The order of levels in a Coulomb-plus-quadratic potential in three dimensions

(a) A particle in three dimensions has H = −∇² + V with V = r² − 2/r (ħ²/2m = 1). Let E(n, ℓ) be the level with n radial nodes and angular momentum ℓ ≥ 0. Place E(1, 2) among the nodeless levels E(0, ℓ).
(b) As in (a), with V = r² − 4/r.

Bounds are rounded outwards (lower ones down, upper ones up). Percentages come from the rounded numbers as printed.

(a) Sector ℓ = 2. Writing ψ = r²Yf(r), with Y a spherical harmonic, makes f a radial function in 7 dimensions, with ∇²f = f″ + 6f′/r and weight r⁶. The isotonic potential V₀ = r² − 14/(9r²) has levels eₙ = 4n + 19/3. Since
  r²(V − V₀ + 9/14) = 9r²/14 − 2r + 14/9 = (9/14)(r − 14/9)² ≥ 0
min–max gives E(1, 2) ≥ 31/3 − 9/14 = 407/42.

Take φ = r³ e^(−7r/2) and the orthogonal χ = (r − 13/7)φ. Matrix elements are taken as (g, Hh) = ∫(g′h′ + Vgh). Averaging over the normalized φ², ⟨rⁿ⁺¹⟩/⟨rⁿ⟩ = (n + 13)/7, so ⟨1/r²⟩ = 49/132, ⟨1/r⟩ = 7/12, ⟨r⟩ = 13/7, ⟨r²⟩ = 26/7, ⟨r³⟩ = 390/49 and ⟨r⁴⟩ = 6240/343. Then
  (φ, Hφ) = ⟨r² + 49/4 − 23/r + 9/r²⟩ = 26/7 + 49/4 − 161/12 + 147/44 = 5441/924
  (φ, Hχ) = ⟨r³ − 13r²/7 + 49r/4 − 197/4 + 383/(7r) − 117/(7r²)⟩ = 390/49 − 338/49 + 91/4 − 197/4 + 383/12 − 273/44 = 442/1617
  (χ, Hχ) = ⟨r⁴ − 26r³/7 + 3077r²/196 − 151r/2 + 4387/28 − 6071/(49r) + 1521/(49r²)⟩ = 6240/343 − 10140/343 + 40001/686 − 1963/14 + 4387/28 − 6071/84 + 507/44 = 120137/45276
  ‖χ‖² = ⟨r² − 26r/7 + 169/49⟩ = 26/7 − 338/49 + 169/49 = 13/49
The Ritz values solve (E − 5441/924)(E − 120137/12012) = 15028/53361, so E(0, 2) ≤ 95435/12012 − √((4117/2002)² + 15028/53361) < 5.83 and E(1, 2) ≤ 95435/12012 + √((4117/2002)² + 15028/53361) < 10.07.

Sector ℓ = 3, where ψ = r³f(r) times a harmonic and the weight is r⁸. The state f = e^(−a²r²/2) has ⟨rⁿ⁺²⟩/⟨rⁿ⟩ = (n + 9)/(2a²) and ⟨r⟩ = 128/(35√π·a), and kinetic energy 9a²/2. So ⟨H⟩ = 9a²/2 + 9/(2a²) − 64a/(35√π), which has a minimum near a = 1.03, and a = 1 gives E(0, 3) ≤ 9/2 + 9/2 − 64/(35√π) = 9 − 64/(35√π) < 7.97.

Sector ℓ = 5, where ψ = r⁵f(r) times a harmonic and the weight is r¹². Here H ≥ inf U with U = V + div W − W² and div W = W′ + 12W/r. For W = 2,
  div W = 24/r and W² = 4
  U = r² − 4 + 22/r
  r(U − 43/4) = r³ − 59r/4 + 22 = r(r − 2)² + 4(r − 75/32)² + 7/256 ≥ 0
so E(0, 5) ≥ 43/4 = 10.75.

So E(0, 3) < E(1, 2) < E(0, 5), with 9.69 ≤ E(1, 2) ≤ 10.07, a width of 9.3% of its numerical height above E(0, 2). These bounds don't place E(0, 4). Numerically (uncertified), E(1, 2) ≈ 9.861, E(0, 2) ≈ 5.764, E(0, 3) ≈ 7.951, E(0, 4) ≈ 10.072 and E(0, 5) ≈ 12.159.

(b) Sector ℓ = 2. Writing ψ = r²Yf(r), with Y a spherical harmonic, makes f a radial function in 7 dimensions, with ∇²f = f″ + 6f′/r and weight r⁶. The isotonic potential V₀ = r² − 26/(9r²) has levels eₙ = 4n + 17/3. Since
  r²(V − V₀ + 18/13) = 18r²/13 − 4r + 26/9 = (18/13)(r − 13/9)² ≥ 0
min–max gives E(1, 2) ≥ 29/3 − 18/13 = 323/39.

Take φ = r^(5/2) e^(−7r/2) and the orthogonal χ = (r − 12/7)φ. Averaging over the normalized φ², ⟨rⁿ⁺¹⟩/⟨rⁿ⟩ = (n + 12)/7, so ⟨1/r²⟩ = 49/110, ⟨1/r⟩ = 7/11, ⟨r⟩ = 12/7, ⟨r²⟩ = 156/49, ⟨r³⟩ = 312/49 and ⟨r⁴⟩ = 4680/343. Then
  (φ, Hφ) = ⟨r² + 49/4 − 43/(2r) + 25/(4r²)⟩ = 156/49 + 49/4 − 301/22 + 245/88 = 19559/4312
  (φ, Hχ) = ⟨r³ − 12r²/7 + 49r/4 − 46 + 1277/(28r) − 75/(7r²)⟩ = 312/49 − 1872/343 + 21 − 46 + 1277/44 − 105/22 = 219/1372
  (χ, Hχ) = ⟨r⁴ − 24r³/7 + 2977r²/196 − 141r/2 + 3751/28 − 4566/(49r) + 900/(49r²)⟩ = 4680/343 − 7488/343 + 116103/2401 − 846/7 + 3751/28 − 4566/77 + 90/11 = 228167/105644
  ‖χ‖² = ⟨r² − 24r/7 + 144/49⟩ = 156/49 − 288/49 + 144/49 = 12/49
The Ritz values solve (E − 19559/4312)(E − 228167/25872) = 15987/153664, so E(0, 2) ≤ 31411/4704 − √((110813/51744)² + 15987/153664) < 4.52 and E(1, 2) ≤ 31411/4704 + √((110813/51744)² + 15987/153664) < 8.85.

Sector ℓ = 3, where ψ = r³f(r) times a harmonic and the weight is r⁸. The state f = e^(−a²r²/2) has ⟨rⁿ⁺²⟩/⟨rⁿ⟩ = (n + 9)/(2a²) and ⟨r⟩ = 128/(35√π·a), and kinetic energy 9a²/2. So ⟨H⟩ = 9a²/2 + 9/(2a²) − 128a/(35√π), which has a minimum near a = 1.06, and a = 11/10 gives E(0, 3) ≤ 1089/200 + 450/121 − 704/(175√π) < 6.90.

Sector ℓ = 4, where ψ = r⁴f(r) times a harmonic and the weight is r¹⁰. Here H ≥ inf U with U = V + div W − W² and div W = W′ + 10W/r. For W = 11r/12 + 2/5,
  div W = 121/12 + 4/r and W² = 121r²/144 + 11r/15 + 4/25
  U = 23r²/144 − 11r/15 + 2977/300
  U − 227/25 = 23r²/144 − 11r/15 + 253/300 = (11/69)(r − 23/10)² + r²/3312 ≥ 0
so E(0, 4) ≥ 227/25 = 9.08.

So E(0, 3) < E(1, 2) < E(0, 4), with 8.28 ≤ E(1, 2) ≤ 8.85, a width of 14% of its numerical height above E(0, 2). Numerically (uncertified), E(1, 2) ≈ 8.679, E(0, 2) ≈ 4.459, E(0, 3) ≈ 6.865 and E(0, 4) ≈ 9.122.